# Decoupling the two spins with squares of Cholesky vectors: 6 electrons in 5 orbitals of formyl fluoride

Formyl fluoride (CHFO, SMILES O=CF). Bond lengths in Å: O–C 1.17; C–H 1.10. We keep 6 electrons in 5 delocalized RHF/def2-SVP orbitals, named by their main parts, and freeze the other 18. Filled in the mean field: 1 = σ(C–H), 2 = p(F) + π(O–C), 3 = p(F) − π(O–C). Empty: 4 = π*(O–C), 5 = σ*(C–H). The exchange integrals (pq|pq) listed below are rounded up, to keep the repulsion positive.

H = Σ h_pq E_pq + ½ Σ (pq|rs) (E_pq E_rs − δ_qr E_ps), where E_pq = a†_p↑ a_q↑ + a†_p↓ a_q↓. It is defined by these rounded integrals, in millihartree, with h_pq = h_qp and (pq|rs) = (qp|rs) = (rs|pq). Any others are zero.
h11 = −2842, h22 = −2725, h33 = −2429, h44 = −2255, h55 = −1903, h15 = −263, h23 = −48, h24 = 74, h34 = −169
(11|11) = 724, (11|22) = 326, (11|33) = 337, (11|44) = 455, (11|55) = 646, (22|22) = 687, (22|33) = 393, (22|44) = 387, (22|55) = 325, (33|33) = 542, (33|44) = 498, (33|55) = 340, (44|44) = 560, (44|55) = 444, (55|55) = 632
(12|12) = 7, (13|13) = 8, (14|14) = 38, (15|15) = 153, (23|23) = 125, (24|24) = 55, (25|25) = 5, (34|34) = 136, (35|35) = 6, (45|45) = 26
(11|15) = 27, (11|23) = −31, (11|24) = −67, (11|34) = 78, (22|15) = 58, (22|23) = 164, (22|24) = 62, (22|34) = 79, (33|15) = 65, (33|23) = −61, (33|24) = 23, (33|34) = −87, (44|15) = 107, (44|23) = −68, (44|24) = −38, (44|34) = −5, (55|15) = 5, (55|23) = −30, (55|24) = −59, (55|34) = 66
(12|13) = −6, (12|14) = −14, (12|25) = 4, (12|35) = −4, (12|45) = −11, (13|14) = 16, (13|25) = −4, (13|35) = 5, (13|45) = 12, (14|25) = −10, (14|35) = 12, (14|45) = 27, (15|23) = −13, (15|24) = −24, (15|34) = 27, (23|24) = 41, (23|34) = 62, (24|34) = −40, (25|35) = −4, (25|45) = −9, (35|45) = 10

Proved bounds are rounded outwards, and the gaps between them come from the printed numbers. Means, estimates and other approximate numbers below are rounded one at a time, so a list of them can miss its exact total in the last digit, and one that shows as zero may just be small. The bounds and gains that are used to compare choices come from unrounded coefficients, so a proof with rounded ones can differ from them. Choices that are combined are tuned again together, so their gains do not simply add.

The aim is to bound the lowest energy E of 6 electrons from below. Every level has a state with three electrons of each spin. One spin then has 10 states, against 100 for both together. So the plan is to pay for the repulsion between opposite spins with squares, and to solve what is left for each spin exactly.

## A trial state

H is small enough to diagonalize numerically, so we use the ground state and its energy to choose a short trial state, allowing up to seven configurations and 26 determinants in all. For an upper bound, mix these configurations, where |2↑↓20⟩ means a†_1↑ a†_1↓ a†_2↑ a†_3↓ a†_4↑ a†_4↓ acting on the vacuum, and so on:
φ1 = |22200⟩
φ2 = |22020⟩
φ3 = |02202⟩
φ4 = |2↑↓20⟩ − |2↓↑20⟩
φ5 = |20220⟩
φ6 = |↑2↓↑↓⟩ − |↑2↓↓↑⟩ − |↓2↑↑↓⟩ + |↓2↑↓↑⟩
φ7 = |22↑↓0⟩ − |22↓↑0⟩
The determinant |22200⟩ has the energy −2·2842 − 2·2725 − 2·2429 + 724 + 687 + 542 + 4·326 + 4·337 + 4·393 − 2·7 − 2·8 − 2·125 = −10095. By the Slater–Condon rules, the lower triangle of ⟨φi|H + 10095|φj⟩ is
φ1: 0
φ2: 136, 894
φ3: 153, 0, 1802
φ4: 80, −72, 0, 2366
φ5: 55, 125, 0, −522, 1665
φ6: −78, −6, −6, −4, 0, 4642
φ7: 2, 166, 0, 246, −82, −130, 1060
Take ψ = 100 φ1 − 15 φ2 − 8 φ3 − 5 φ4 − 3 φ5 + 2 φ6 + 3 φ7. Then ⟨ψ|H + 10095|ψ⟩ = −414061 and ⟨ψ|ψ⟩ = 10382, so E ≤ −10095 − 414061/10382 ≤ −10134.8.

## The repulsion between the spins

For one spin, let δn1 be the occupation of orbital 1 less its value in φ1, let T12 = a†_1 a_2 + a†_2 a_1, and so on, and let X_pq be δn_p for p = q and T_pq for p < q. Then
H = −4065 + H↑ + H↓ + C, with C = Σ (pq|rs) X_pq↑ X_rs↓.
Here H↑ has all the terms that act only on up electrons, along with the mean field of the down electrons in φ1, and likewise H↓. Eliminate δn5, since the δn add up to zero, and factorize C by Cholesky's method, each time taking the largest remaining diagonal element among the T that excite φ1. Stop when that element is 2 millihartree or less. With the vectors rounded, and their weights lowered to keep the rest positive,
C = 152 L1↑ L1↓ + 130 L2↑ L2↓ + 41 L3↑ L3↓ + 37 L4↑ L4↓ + 2 L5↑ L5↓ + C′
L1 = T15 + 0.14 δn1 + 0.35 δn2 + 0.39 δn3 + 0.67 δn4 − 0.08 T23 − 0.16 T24 + 0.18 T34
L2 = T34 + 0.06 δn1 + 0.03 δn2 − 1.25 δn3 − 0.68 δn4 + 0.49 T23 − 0.27 T24
L3 = T24 − 0.06 δn1 + 3.14 δn2 + 1.14 δn3 + 0.32 δn4 + 0.01 T15 + 1.35 T23 − 0.01 T34
L4 = T14 − 0.37 T12 + 0.42 T13 − 0.26 T25 + 0.32 T35 + 0.71 T45
L5 = T25 + 0.18 T12 + 0.02 T13 − 0.15 T14 − 0.37 T35 − 0.87 T45
Exact elimination shows that the matrix of C′ is positive too, so C′ is a sum of more such terms.

## The plain squares

The square (L↑ + L↓)² shows that L↑ L↓ ≥ −½ L↑² − ½ L↓². Using this for every term cancels the repulsion within each spin too, and leaves each spin the one-electron operator
F = −3211.5 − 533 δn1 − 352.5 δn2 − 293.5 δn3 + 17.5 δn4 + 308 δn5 + 3 T15 + 69.5 T23 + 78.5 T24 − 16.5 T34
Its lowest eigenvalue, rounded down and checked in exact arithmetic, gives Onsager's bound, E ≥ −4065 − 2·3227.5 = −10520, which is about 385.2 below the upper bound. In φ1, each T_ia from a filled to an empty orbital has ⟨T_ia²⟩ = 1, so these squares have the mean Σ (ia|ia) = 38 + 153 + 55 + 5 + 136 + 6 = 393.

## Squares that nearly vanish

Let A be the anti-Hermitian partner of L, with a†_i a_a − a†_a a_i in place of each such T_ia, and no other terms. Then L + A annihilates φ1. For any w > 0 and any y,
w |L↑ + y A↑ + L↓/4w|² = ½ L↑ L↓ + w |L↑ + y A↑|² + L↓²/16w,
where |B|² = B†B, and the same square with the spins exchanged pays for the other half. The plain square has w = ¼ and y = 0. With y near 1, a larger w lowers φ1 less, but lowers the state that L excites more. Suppose that L has the weight K, and that the state excited by its first T lies Δ above φ1 in F. If nothing else mattered, the best values would be w = √(Δ² + K²)/4K and y = Δ/√(Δ² + K²), and would raise the bound by K + Δ − √(Δ² + K²).

That estimate takes each vector alone, and ignores all other states and terms. The last column is what each really adds to those above it, with every w and y tuned (computed, not proved).

| vector | K | Δ | estimated w | estimated gain | computed gain |
| --- | --- | --- | --- | --- | --- |
| L1 | 152 | 841 | 1.4 | 138.4 | 134.9 |
| L2 | 130 | 311 | 0.6 | 103.9 | 95.4 |
| L3 | 41 | 370 | 2.3 | 38.7 | 63.0 |
| L4 | 37 | 550.5 | 3.7 | 35.8 | 30.6 |
| L5 | 2 | 660.5 | 82.6 | 2.0 | 2.5 |

Treat L1, L2, L3, L4 and L5, and keep the plain squares for the rest. Each spin is then left with the matrix F − Σ K (w |L + y A|² + L²/16w − ½ L²). Rounding can spoil the best w and y, so for a proof we tune them three times, with different safety margins, and keep the best rounded set.
Tuning gives (w, y) = (0.88, 0.95) for L1, (w, y) = (0.41, 0.96) for L2, (w, y) = (0.49, 0.97) for L3, (w, y) = (0.96, 0.99) for L4 and (w, y) = (1.16, 1.17) for L5. With one spin's occupations written in a row, the lowest diagonal elements of its matrix are then about
11100: −3059, 11010: −3044, 10110: −2935, 01110: −2824, 11001: −2643, 01101: −2765, 01011: −2836, 00111: −2731
Its lowest eigenvector has a weight of about 0.96 on the mean field, and its lowest eigenvalue is at least −3064.6. So E ≥ −4065 − 2·3064.6 = −10194.2.

The lower bound is at most 59.4 below the upper bound. Evaluating each nonnegative part in ψ shows where that slack lies.

| part | slack |
| --- | --- |
| the squares for L1 | 6.2 |
| the squares for L2 | 14.3 |
| the squares for L3 | 8.1 |
| the squares for L4 | 6.0 |
| the squares for L5 | 0.5 |
| the plain squares for the rest of C | 8.4 |
| each spin's matrix, above its lowest eigenvalue | 15.8 |
| rounding of the total and of the rows above | 0.1 |

## Recentring

Each spin can now move away from the mean field without paying for the repulsion between the two spins' displacements. To make it pay, measure each X from a new centre x. Then
C = Σ (pq|rs) [(X↑ − x)_pq (X↓ − x)_rs + x_pq (X↑ + X↓ − x)_rs].
Treat the first term as before, with the same A, and give each spin its own linear term and half of the constant. The best centres are the means of the X in the lowest state, or mixture of states, that results.

In the present eigenvector, the largest means are about 0.05 for T15, −0.35 for T24 and 0.10 for T34. A numerical search leads to the centres −0.01 for δn1, −0.08 for δn3, 0.08 for δn4, 0.01 for δn5, −0.03 for T15, −0.02 for T23, −0.04 for T24 and −0.01 for T34.
Tuning gives (w, y) = (0.97, 0.94) for L1, (w, y) = (0.45, 0.88) for L2, (w, y) = (0.51, 1.04) for L3, (w, y) = (1.36, 1.04) for L4 and (w, y) = (1.07, 1.06) for L5. With one spin's occupations written in a row, the lowest diagonal elements of its matrix are then about
11100: −3058, 11010: −3041, 10110: −2934, 01110: −2922, 11001: −2637, 01101: −2822, 01011: −2945, 00111: −2840
Its lowest eigenvector has a weight of about 1.00 on the mean field, and its lowest eigenvalue is at least −3058.3. So E ≥ −4065 − 2·3058.3 = −10181.6.

The lower bound is at most 46.8 below the upper bound. Evaluating each nonnegative part in ψ shows where that slack lies.

| part | slack |
| --- | --- |
| the squares for L1 | 5.5 |
| the squares for L2 | 11.5 |
| the squares for L3 | 9.6 |
| the squares for L4 | 5.3 |
| the squares for L5 | 0.4 |
| the plain squares for the rest of C | 8.4 |
| each spin's matrix, above its lowest eigenvalue | 6.0 |
| rounding of the total and of the rows above | 0.1 |

## Result

So −10181.6 ≤ E ≤ −10134.8 is proved for this Hamiltonian. The window is 46.8 millihartree wide, against the 39.8 by which the upper bound lies below the mean-field determinant. Diagonalizing in floating point gives E ≈ −10137.6, which isn't part of the proof.

# The same method for 6 electrons in 5 orbitals of formyl fluoride with its C–H bond stretched to 1.45 Å

Formyl fluoride (CHFO, SMILES O=CF), with its C–H bond stretched from 1.10 to 1.45 Å. Bond lengths in Å: O–C 1.17. We keep 6 electrons in 5 delocalized RHF/def2-SVP orbitals, named by their main parts, and freeze the other 18. Filled in the mean field: 1 = p(F) + π(O–C), 2 = σ(C–H), 3 = p(F) − π(O–C). Empty: 4 = π*(O–C), 5 = σ*(C–H). The exchange integrals (pq|pq) listed below are rounded up, to keep the repulsion positive.

H = Σ h_pq E_pq + ½ Σ (pq|rs) (E_pq E_rs − δ_qr E_ps), where E_pq = a†_p↑ a_q↑ + a†_p↓ a_q↓. It is defined by these rounded integrals, in millihartree, with h_pq = h_qp and (pq|rs) = (qp|rs) = (rs|pq). Any others are zero.
h11 = −2694, h22 = −2516, h33 = −2395, h44 = −2190, h55 = −1965, h13 = −56, h14 = 55, h25 = −304, h34 = −148
(11|11) = 692, (11|22) = 306, (11|33) = 391, (11|44) = 387, (11|55) = 311, (22|22) = 614, (22|33) = 314, (22|44) = 419, (22|55) = 569, (33|33) = 546, (33|44) = 497, (33|55) = 321, (44|44) = 560, (44|55) = 412, (55|55) = 574
(12|12) = 6, (13|13) = 124, (14|14) = 54, (15|15) = 5, (23|23) = 7, (24|24) = 35, (25|25) = 158, (34|34) = 134, (35|35) = 6, (45|45) = 26
(11|13) = 165, (11|14) = 62, (11|25) = 66, (11|34) = 79, (22|13) = −26, (22|14) = −58, (22|25) = 34, (22|34) = 67, (33|13) = −63, (33|14) = 23, (33|25) = 73, (33|34) = −89, (44|13) = −67, (44|14) = −39, (44|25) = 120, (44|34) = −2, (55|13) = −23, (55|14) = −49, (55|25) = 4, (55|34) = 56
(12|15) = 4, (12|23) = −6, (12|24) = −13, (12|35) = −4, (12|45) = −11, (13|14) = 41, (13|25) = −13, (13|34) = 62, (14|25) = −25, (14|34) = −40, (15|23) = −4, (15|24) = −9, (15|35) = −3, (15|45) = −8, (23|24) = 14, (23|35) = 5, (23|45) = 12, (24|35) = 11, (24|45) = 28, (25|34) = 29, (35|45) = 10

The aim is to bound the lowest energy E of 6 electrons from below. Every level has a state with three electrons of each spin. One spin then has 10 states, against 100 for both together.

## A trial state

H is small enough to diagonalize numerically, so we use the ground state and its energy to choose a short trial state, allowing up to seven configurations and 26 determinants in all. For an upper bound, mix these configurations, where |↑2↓20⟩ means a†_1↑ a†_2↑ a†_2↓ a†_3↓ a†_4↑ a†_4↓ acting on the vacuum, and so on:
φ1 = |22200⟩
φ2 = |20202⟩
φ3 = |22020⟩
φ4 = |↑2↓20⟩ − |↓2↑20⟩
φ5 = |02220⟩
φ6 = |2↑↓↑↓⟩ − |2↑↓↓↑⟩ − |2↓↑↑↓⟩ + |2↓↑↓↑⟩
φ7 = |↑↑2↓↓⟩ + |↑↓2↑↓⟩ − 2|↑↓2↓↑⟩ − 2|↓↑2↑↓⟩ + |↓↑2↓↑⟩ + |↓↓2↑↑⟩
The determinant |22200⟩ has the energy −2·2694 − 2·2516 − 2·2395 + 692 + 614 + 546 + 4·306 + 4·391 + 4·314 − 2·6 − 2·124 − 2·7 = −9588. By the Slater–Condon rules, the lower triangle of ⟨φi|H + 9588|φj⟩ is
φ1: 0
φ2: 158, 1114
φ3: 134, 0, 912
φ4: 80, 0, −62, 2378
φ5: 54, 0, 124, −518, 1674
φ6: −80, −10, −10, −6, 0, 3302
φ7: 150, 84, 0, 102, 84, 108, 14880
Take ψ = 100 φ1 − 14 φ2 − 14 φ3 − 4 φ4 − 3 φ5 + 2 φ6 − φ7. Then ⟨ψ|H + 9588|ψ⟩ = −502206 and ⟨ψ|ψ⟩ = 10461, so E ≤ −9588 − 502206/10461 ≤ −9636.0.

## The repulsion between the spins

For one spin, let δn1 be the occupation of orbital 1 less its value in φ1, let T12 = a†_1 a_2 + a†_2 a_1, and so on, and let X_pq be δn_p for p = q and T_pq for p < q. Then
H = −3874 + H↑ + H↓ + C, with C = Σ (pq|rs) X_pq↑ X_rs↓.
Eliminate δn5, since the δn add up to zero, and factorize C by Cholesky's method, each time taking the largest remaining diagonal element among the T that excite φ1. With the vectors rounded, and their weights lowered to keep the rest positive,
C = 155 L1↑ L1↓ + 125 L2↑ L2↓ + 39 L3↑ L3↓ + 34 L4↑ L4↓ + 2 L5↑ L5↓ + 2 L6↑ L6↓ + C′
L1 = T25 + 0.39 δn1 + 0.19 δn2 + 0.44 δn3 + 0.73 δn4 − 0.08 T13 − 0.16 T14 + 0.18 T34
L2 = T34 + 0.09 δn1 + 0.04 δn2 − 1.22 δn3 − 0.61 δn4 + 0.5 T13 − 0.28 T14 + 0.01 T25
L3 = T14 + 3.08 δn1 − 0.07 δn2 + δn3 + 0.17 δn4 + 1.4 T13 − 0.01 T34
L4 = T24 − 0.37 T12 − 0.26 T15 + 0.4 T23 + 0.31 T35 + 0.8 T45
L5 = T35 − 0.04 T12 − 0.1 T15 + 0.29 T23 + 0.17 T24 + 0.57 T45
L6 = T15 + 0.27 T12 − 0.15 T23 − 0.05 T24 − 0.02 T35 − 0.3 T45
Exact elimination shows that the matrix of C′ is positive too, so C′ is a sum of more such terms.

## The plain squares

The square (L↑ + L↓)² shows that L↑ L↓ ≥ −½ L↑² − ½ L↓². Using this for every term cancels the repulsion within each spin too, and leaves each spin the one-electron operator
F = −3053 − 356.5 δn1 − 458 δn2 − 301.5 δn3 + 11.5 δn4 + 52.5 δn5 + 69.5 T13 + 77 T14 + 4.5 T25 − 21 T34
Its lowest eigenvalue, rounded down and checked in exact arithmetic, gives Onsager's bound, E ≥ −3874 − 2·3068.7 = −10011.4, which is about 375.4 below the upper bound. In φ1, each T_ia from a filled to an empty orbital has ⟨T_ia²⟩ = 1, so these squares have the mean Σ (ia|ia) = 54 + 5 + 35 + 158 + 134 + 6 = 392.

## Squares that nearly vanish

The last column is what each really adds to those above it, with every w and y tuned (computed, not proved).

| vector | K | Δ | estimated w | estimated gain | computed gain |
| --- | --- | --- | --- | --- | --- |
| L1 | 155 | 510.5 | 0.9 | 132.0 | 128.6 |
| L2 | 125 | 313 | 0.7 | 101.0 | 97.0 |
| L3 | 39 | 368 | 2.4 | 36.9 | 55.2 |
| L4 | 34 | 469.5 | 3.5 | 32.8 | 30.2 |
| L5 | 2 | 354 | 44.3 | 2.0 | 2.1 |
| L6 | 2 | 409 | 51.1 | 2.0 | 1.8 |

Treat L1, L2, L3, L4 and L5, and keep the plain squares for the rest.
Tuning gives (w, y) = (0.68, 0.89) for L1, (w, y) = (0.43, 0.98) for L2, (w, y) = (0.51, 0.96) for L3, (w, y) = (0.83, 1.06) for L4 and (w, y) = (1.68, 1.17) for L5. With one spin's occupations written in a row, the lowest diagonal elements of its matrix are then about
11100: −2907, 11010: −2889, 10110: −2717, 01110: −2781, 11001: −2742, 10101: −2805, 10011: −2871, 00111: −2746
Its lowest eigenvector has a weight of about 0.95 on the mean field, and its lowest eigenvalue is at least −2912.4. So E ≥ −3874 − 2·2912.4 = −9698.8.

The lower bound is at most 62.8 below the upper bound.

| part | slack |
| --- | --- |
| the squares for L1 | 4.2 |
| the squares for L2 | 14.1 |
| the squares for L3 | 8.5 |
| the squares for L4 | 6.3 |
| the squares for L5 | 0.4 |
| the plain squares for the rest of C | 14.0 |
| each spin's matrix, above its lowest eigenvalue | 15.4 |
| rounding of the total and of the rows above | −0.1 |

## Recentring

Each spin can now move away from the mean field without paying for the repulsion between the two spins' displacements. To make it pay, measure each X from a new centre x.

In the present eigenvector, the largest means are about −0.32 for T14, 0.07 for T25 and 0.19 for T34. With every vector treated, and the centres tuned to suit, going back to the plain square would lose about 1.8 for L6 (computed, not proved). So treat the same vectors as before. For that choice, a numerical search leads to the centres −0.02 for δn2, −0.07 for δn3, 0.07 for δn4, 0.02 for δn5, −0.02 for T13, −0.05 for T14 and −0.03 for T25.
Tuning gives (w, y) = (0.71, 0.88) for L1, (w, y) = (0.5, 0.88) for L2, (w, y) = (0.54, 1.07) for L3, (w, y) = (0.97, 1.09) for L4 and (w, y) = (0.99, 1.06) for L5. With one spin's occupations written in a row, the lowest diagonal elements of its matrix are then about
11100: −2906, 11010: −2887, 10110: −2760, 01110: −2785, 11001: −2722, 10101: −2819, 10011: −2896, 00111: −2785
Its lowest eigenvector has a weight of about 0.95 on the mean field, and its lowest eigenvalue is at least −2906.5. So E ≥ −3874 − 2·2906.5 = −9687.

The lower bound is at most 51.0 below the upper bound.

| part | slack |
| --- | --- |
| the squares for L1 | 4.2 |
| the squares for L2 | 11.3 |
| the squares for L3 | 9.7 |
| the squares for L4 | 6.1 |
| the squares for L5 | 0.3 |
| the plain squares for the rest of C | 14.0 |
| each spin's matrix, above its lowest eigenvalue | 5.5 |
| rounding of the total and of the rows above | −0.1 |

## Result

So −9687.0 ≤ E ≤ −9636.0 is proved for this Hamiltonian. The window is 51.0 millihartree wide, against the 48 by which the upper bound lies below the mean-field determinant. Diagonalizing in floating point gives E ≈ −9639.5, which isn't part of the proof.

# The same method for 6 electrons in 5 orbitals of formyl fluoride with its C–H bond stretched to 1.95 Å

Formyl fluoride (CHFO, SMILES O=CF), with its C–H bond stretched from 1.10 to 1.95 Å. Bond lengths in Å: O–C 1.17. We keep 6 electrons in 5 delocalized RHF/def2-SVP orbitals, named by their main parts, and freeze the other 18. Filled in the mean field: 1 = p(F) + π(O–C), 2 = p(F) − π(O–C), 3 = σ(C–H). Empty: 4 = σ*(C–H), 5 = π*(O–C). The exchange integrals (pq|pq) listed below are rounded up, to keep the repulsion positive.

H = Σ h_pq E_pq + ½ Σ (pq|rs) (E_pq E_rs − δ_qr E_ps), where E_pq = a†_p↑ a_q↑ + a†_p↓ a_q↓. It is defined by these rounded integrals, in units of 5 millihartree, with h_pq = h_qp and (pq|rs) = (qp|rs) = (rs|pq). Any others are zero.
h11 = −533, h22 = −474, h33 = −442, h44 = −387, h55 = −427, h12 = −12, h15 = 8, h25 = −25, h34 = −69
(11|11) = 139, (11|22) = 78, (11|33) = 57, (11|44) = 59, (11|55) = 78, (22|22) = 111, (22|33) = 58, (22|44) = 61, (22|55) = 99, (33|33) = 102, (33|44) = 97, (33|55) = 77, (44|44) = 100, (44|55) = 76, (55|55) = 112
(12|12) = 25, (13|13) = 2, (14|14) = 2, (15|15) = 11, (23|23) = 2, (24|24) = 2, (25|25) = 27, (34|34) = 32, (35|35) = 7, (45|45) = 5
(11|12) = 33, (11|15) = 13, (11|25) = 16, (11|34) = 15, (22|12) = −13, (22|15) = 5, (22|25) = −18, (22|34) = 16, (33|12) = −4, (33|15) = −10, (33|25) = 12, (33|34) = 8, (44|12) = −3, (44|15) = −7, (44|25) = 9, (44|34) = 1, (55|12) = −13, (55|15) = −8, (55|34) = 26
(12|15) = 8, (12|25) = 12, (12|34) = −3, (13|14) = 1, (13|23) = −1, (13|24) = −1, (13|35) = −3, (13|45) = −2, (14|23) = −1, (14|24) = −1, (14|35) = −2, (14|45) = −1, (15|25) = −8, (15|34) = −5, (23|24) = 1, (23|35) = 3, (23|45) = 2, (24|35) = 2, (24|45) = 2, (25|34) = 6, (35|45) = 5

The aim is to bound the lowest energy E of 6 electrons from below. Every level has a state with three electrons of each spin. One spin then has 10 states, against 100 for both together.

## A trial state

H is small enough to diagonalize numerically, so we use the ground state and its energy to choose a short trial state, allowing up to seven configurations and 26 determinants in all. For an upper bound, mix these configurations, where |↑↓202⟩ means a†_1↑ a†_2↓ a†_3↑ a†_3↓ a†_5↑ a†_5↓ acting on the vacuum, and so on:
φ1 = |22200⟩
φ2 = |22020⟩
φ3 = |20202⟩
φ4 = |↑↓202⟩ − |↓↑202⟩
φ5 = |2↑↓↑↓⟩ − |2↑↓↓↑⟩ − |2↓↑↑↓⟩ + |2↓↑↓↑⟩
φ6 = |20022⟩
φ7 = |02202⟩
The determinant |22200⟩ has the energy −2·533 − 2·474 − 2·442 + 139 + 111 + 102 + 4·78 + 4·57 + 4·58 − 2·25 − 2·2 − 2·2 = −1832. By the Slater–Condon rules, the lower triangle of ⟨φi|H + 1832|φj⟩ is
φ1: 0
φ2: 32, 128
φ3: 27, 0, 189
φ4: 16, 0, −8, 480
φ5: −16, −4, −4, −2, 480
φ6: 0, 27, 32, 0, −16, 305
φ7: 11, 0, 25, −100, 0, 0, 335
Take ψ = 100 φ1 − 23 φ2 − 14 φ3 − 4 φ4 + 3 φ5 + 4 φ6 − 3 φ7. Then ⟨ψ|H + 1832|ψ⟩ = −136345 and ⟨ψ|ψ⟩ = 10818, so E ≤ −1832 − 136345/10818 ≤ −1844.60.

## The repulsion between the spins

For one spin, let δn1 be the occupation of orbital 1 less its value in φ1, let T12 = a†_1 a_2 + a†_2 a_1, and so on, and let X_pq be δn_p for p = q and T_pq for p < q. Then
H = −738 + H↑ + H↓ + C, with C = Σ (pq|rs) X_pq↑ X_rs↓.
Eliminate δn5, since the δn add up to zero, and factorize C by Cholesky's method, each time taking the largest remaining diagonal element among the T that excite φ1. With the vectors rounded, and their weights lowered to keep the rest positive,
C = 31.7 L1↑ L1↓ + 25.6 L2↑ L2↓ + 8.2 L3↑ L3↓ + 6.9 L4↑ L4↓ + 1.4 L5↑ L5↓ + 1.2 L6↑ L6↓ + C′
L1 = T34 − 0.34 δn1 − 0.31 δn2 − 0.56 δn3 − 0.78 δn4 − 0.09 T12 − 0.16 T15 + 0.19 T25
L2 = T25 + 0.7 δn1 − 0.62 δn2 + 0.59 δn3 + 0.53 δn4 + 0.49 T12 − 0.27 T15
L3 = T15 + 2.9 δn1 + 0.86 δn2 − 0.09 δn3 + 0.08 δn4 + 1.31 T12 − 0.01 T25 + 0.01 T34
L4 = T35 − 0.43 T13 − 0.29 T14 + 0.43 T23 + 0.29 T24 + 0.71 T45
L5 = T14 + 0.1 T13 − 0.1 T23 − 0.3 T24 + 0.3 T45
L6 = T24 − 0.08 T13 + 0.08 T23 + 0.55 T45
Exact elimination shows that the matrix of C′ is positive too, so C′ is a sum of more such terms.

## The plain squares

The square (L↑ + L↓)² shows that L↑ L↓ ≥ −½ L↑² − ½ L↓². Using this for every term cancels the repulsion within each spin too, and leaves each spin the one-electron operator
F = −587.5 − 74.5 δn1 − 63.5 δn2 − 80.5 δn3 − 23.5 δn4 + 15 T12 + 17.5 T15 − 2.5 T25 + T34
Its lowest eigenvalue, rounded down and checked in exact arithmetic, gives Onsager's bound, E ≥ −738 − 2·591.44 = −1920.88, which is about 76.28 below the upper bound. In φ1, each T_ia from a filled to an empty orbital has ⟨T_ia²⟩ = 1, so these squares have the mean Σ (ia|ia) = 2 + 11 + 2 + 27 + 32 + 7 = 81.

## Squares that nearly vanish

The last column is what each really adds to those above it, with every w and y tuned (computed, not proved).

| vector | K | Δ | estimated w | estimated gain | computed gain |
| --- | --- | --- | --- | --- | --- |
| L1 | 31.7 | 57 | 0.5 | 23.48 | 23.04 |
| L2 | 25.6 | 63.5 | 0.7 | 20.63 | 18.01 |
| L3 | 8.2 | 74.5 | 2.3 | 7.75 | 14.91 |
| L4 | 6.9 | 80.5 | 2.9 | 6.60 | 5.52 |
| L5 | 1.4 | 51 | 9.1 | 1.38 | 1.13 |
| L6 | 1.2 | 40 | 8.3 | 1.18 | 0.58 |

Treat L1, L2, L3, L4, L5 and L6, and keep the plain squares for the rest.
Tuning gives (w, y) = (0.48, 0.75) for L1, (w, y) = (0.48, 0.94) for L2, (w, y) = (0.44, 1.29) for L3, (w, y) = (0.5, 1.03) for L4, (w, y) = (1.36, 0.94) for L5 and (w, y) = (0.45, 0.85) for L6. With one spin's occupations written in a row, the lowest diagonal elements of its matrix are then about
11100: −559.2, 11010: −553.1, 10110: −551.8, 01110: −540.3, 10101: −555.0, 10011: −557.8, 01011: −538.3, 00111: −551.2
Its lowest eigenvector has a weight of about 0.81 on the mean field, and its lowest eigenvalue is at least −559.86. So E ≥ −738 − 2·559.86 = −1857.72.

The lower bound is at most 13.12 below the upper bound.

| part | slack |
| --- | --- |
| the squares for L1 | 1.30 |
| the squares for L2 | 2.25 |
| the squares for L3 | 2.73 |
| the squares for L4 | 2.06 |
| the squares for L5 | 0.19 |
| the squares for L6 | 0.37 |
| the plain squares for the rest of C | 1.91 |
| each spin's matrix, above its lowest eigenvalue | 2.31 |

We also tried measuring each X in the squares from a new centre, found by a numerical search. A proof with the new centres raises the bound by only about 1.66, so keep the simpler one.

## Result

So −1857.72 ≤ E ≤ −1844.60 is proved for this Hamiltonian. The window is 13.12 wide (about 66 millihartree), against the 12.6 by which the upper bound lies below the mean-field determinant. Diagonalizing in floating point gives E ≈ −1845.47, which isn't part of the proof.